Building the Kantorovich potential of five electrons on 13 sites of a simple cubic lattice

A finite lattice model has five electrons, at most one per site. The sites are A (0,0,0), B (1,0,0), C (1,1,0), D (0,0,1), E (1,0,1), F (0,1,1), G (1,1,1), H (2,1,1), J (0,0,2), K (1,0,2), L (0,1,2), M (1,1,2), P (2,1,2). The softened Coulomb pair energy 120/√(r² + 2) is rounded to w = 69, 60, 54, 49, 45, 42, 36 at squared distances r² = 1, 2, 3, 4, 5, 6, 9. The mean occupations are ρ = A 0.35, B 0.4, C 0.25, D 0.6, E 0.6, F 0.15, G 0.15, H 0.2, J 0.65, K 0.6, L 0.3, M 0.35, P 0.4. A plan is a mixture of configurations (lists of occupied sites) with these means, and V is the least mean repulsion of any plan. No quantum state with these occupations has less.

The pair energies are
   B  C  D  E  F  G  H  J  K  L  M  P
A 69 60 69 60 60 54 42 49 45 45 42 36
B    69 60 69 54 60 54 45 49 42 45 42
C       54 60 60 69 60 42 45 45 49 45
D          69 69 60 45 69 60 60 54 42
E             60 69 60 60 69 54 60 54
F                69 49 60 54 69 60 45
G                   69 54 60 60 69 60
H                      42 54 45 60 69
J                         69 69 60 45
K                            60 69 60
L                               69 49
M                                  69

Given any potential u on the sites, call a configuration's repulsion minus its sum of u its net energy. If c is the lowest of the 1287 net energies, averaging gives V ≥ c + Σ u_i ρ_i. Start from the Hartree potential Σ_{j≠i} w_ij ρ_j, rounded: u = A 247, B 251, C 251, D 266, E 276, F 286, G 299, H 254, J 250, K 263, L 265, M 273, P 232. The lowest is AGHKL, with c = 534 − 247 − 299 − 254 − 263 − 265 = −794, so V ≥ −794 + 1301.5 = 507.5.

If every lowest configuration has at most k electrons in a set S, but ρ(S) > k, raising u on S by δ gains δ(ρ(S) − k), until a fuller configuration ties. Each step scans many sets for an S with a large gain. It lists the configurations that are lowest, then one that ties with them soonest and its present net energy.
1. S = DEJKLMP has ρ = 3.5 but gets 2 from AGHKL. AEGLM has 3 there, at 582 − 247 − 276 − 299 − 265 − 273 = −778, so δ = 16. Now u = (247, 251, 251, 282, 292, 286, 299, 254, 266, 279, 281, 289, 248), c = −826, V ≥ 531.5.
2. S = ABDEJKMP has ρ = 3.95 but gets at most 3 from AEGLM, AEGLP, AEHLM, AGHKL, BDGLP. AELMP has 4 there, at 538 − 247 − 292 − 281 − 289 − 248 = −819, so δ = 7. Now u = (254, 258, 251, 289, 299, 286, 299, 254, 273, 286, 281, 296, 255), c = −847, V ≥ 538.15.
3. S = BCEHJK has ρ = 2.7 but gets at most 2 from AEGLM, AEGLP, AEHLM, AELMP, BDGLP, BDLMP. AEHJM has 3 there, at 535 − 254 − 299 − 254 − 273 − 296 = −841, so δ = 6. Now u = (254, 264, 257, 289, 305, 286, 299, 260, 279, 292, 281, 296, 255), c = −859, V ≥ 542.35.
4. S = ACDFJK has ρ = 2.6 but gets at most 2 from AEHJM, AEHLM. AEFKM has 3 there, at 579 − 254 − 305 − 286 − 292 − 296 = −854, so δ = 5. Now u = (259, 264, 262, 294, 305, 291, 299, 260, 284, 297, 281, 296, 255), c = −869, V ≥ 545.35.
5. S = ABDEJK has ρ = 3.2 but gets at most 3 from AEFKM, AEHJM, CDKLP. ABJKM has 4 there, at 542 − 259 − 264 − 284 − 297 − 296 = −858, so δ = 11. Now u = (270, 275, 262, 305, 316, 291, 299, 260, 295, 308, 281, 296, 255), c = −902, V ≥ 547.55.
6. S = CDEGP has ρ = 2 but gets at most 1 from ABJKM, AEFKM, AEHJM, AEJKM. BDKLP has 2 there, at 524 − 275 − 305 − 308 − 281 − 255 = −900, so δ = 2. Now u = (270, 275, 264, 307, 318, 291, 301, 260, 295, 308, 281, 296, 257), c = −904, V ≥ 549.55.
7. S = DFGJ has ρ = 1.55 but gets 1 from AEFKM, AEHJM, AEJKM, BDKLP, CDEKM. AEGJK has 2 there, at 589 − 270 − 318 − 301 − 295 − 308 = −903, so δ = 1. Now u = (270, 275, 264, 308, 318, 292, 302, 260, 296, 308, 281, 296, 257), c = −905, V ≥ 550.1.
8. S = DEFHJKL has ρ = 3.1 but gets at most 3 from AEFKM, AEGJK, AEGJM, AEHJM, AEJKM, BDFKM, BDFKP, BDKLP, BFJKP, CDEJM, CDEKM. AEHKL has 4 there, at 534 − 270 − 318 − 260 − 308 − 281 = −903, so δ = 2. Now u = (270, 275, 264, 310, 320, 294, 302, 262, 298, 310, 283, 296, 257), c = −911, V ≥ 550.3.
9. S = ADFJL has ρ = 2.05 but gets at most 2 from AEFKM, AEGJK, AEHJM, AEHKL, AEJKM, BDFKM, BDFKP, BDHKL, BDKLP, BFJKP, CDEJM, CDEKL, CDEKM. ADHKL has 3 there, at 525 − 270 − 310 − 262 − 310 − 283 = −910, so δ = 1. Now u = (271, 275, 264, 311, 320, 295, 302, 262, 299, 310, 284, 296, 257), c = −913, V ≥ 550.35.
10. S = DEHJKP has ρ = 3.05 but gets at most 3 from 15 configurations. AEHJK has 4 there, at 550 − 271 − 320 − 262 − 299 − 310 = −912, so δ = 1. Now u = (271, 275, 264, 312, 321, 295, 302, 263, 300, 311, 284, 296, 258), c = −916, V ≥ 550.4.

The lowest configurations can now be mixed into ρ, and such a plan attains the bound:
probability | configuration | repulsion | sum of u
0.25 | BDKLP | 60 + 49 + 42 + 42 + 60 + 60 + 42 + 60 + 60 + 49 = 524 | 1440
0.25 | CDEJM | 54 + 60 + 42 + 49 + 69 + 69 + 54 + 60 + 60 + 60 = 577 | 1493
0.15 | AEGJK | 60 + 54 + 49 + 45 + 69 + 60 + 69 + 54 + 60 + 69 = 589 | 1505
0.1 | AEHJM | 60 + 42 + 49 + 42 + 60 + 60 + 60 + 42 + 60 + 60 = 535 | 1451
0.05 | AEFJP | 60 + 60 + 49 + 36 + 60 + 60 + 54 + 60 + 45 + 45 = 529 | 1445
0.05 | AEHJK | 60 + 42 + 49 + 45 + 60 + 60 + 69 + 42 + 54 + 69 = 550 | 1466
0.05 | BDFKP | 60 + 54 + 49 + 42 + 69 + 60 + 42 + 54 + 45 + 60 = 535 | 1451
0.05 | BDHKL | 60 + 54 + 49 + 42 + 45 + 60 + 60 + 54 + 45 + 60 = 529 | 1445
0.05 | BFJKP | 54 + 45 + 49 + 42 + 60 + 54 + 45 + 69 + 45 + 60 = 523 | 1439
Hence V = 0.25·524 + 0.25·577 + 0.15·589 + 0.1·535 + 0.05·529 + 0.05·550 + 0.05·535 + 0.05·529 + 0.05·523 = 550.4, which is 100.05 below the mean field, Σ_{i<j} w_ij ρ_i ρ_j ≈ 650.45. Relative to that 100.05, the gap was 43% initially, 12% after step 2, 2.8% after step 5, 0.10% after step 8 and 0.050% after step 9.

An error in the potential leaves the bound valid, at this price:
change | a lowest configuration | change in c | change in Σ u_i ρ_i | loss
u_J + 5 | AEFJP | −5 | 3.25 | 1.75
u_J − 5 | ADHKL | 0 | −3.25 | 3.25
u_K + 5 | ADHKL | −5 | 3 | 2
u_K − 5 | AEFJP | 0 | −3 | 3
u_A + 5 | ADHKL | −5 | 1.75 | 3.25
u_A − 5 | BDFKP | 0 | −1.75 | 1.75
u_C + 5 | CDEJM | −5 | 1.25 | 3.75
u_C − 5 | ADHKL | 0 | −1.25 | 1.25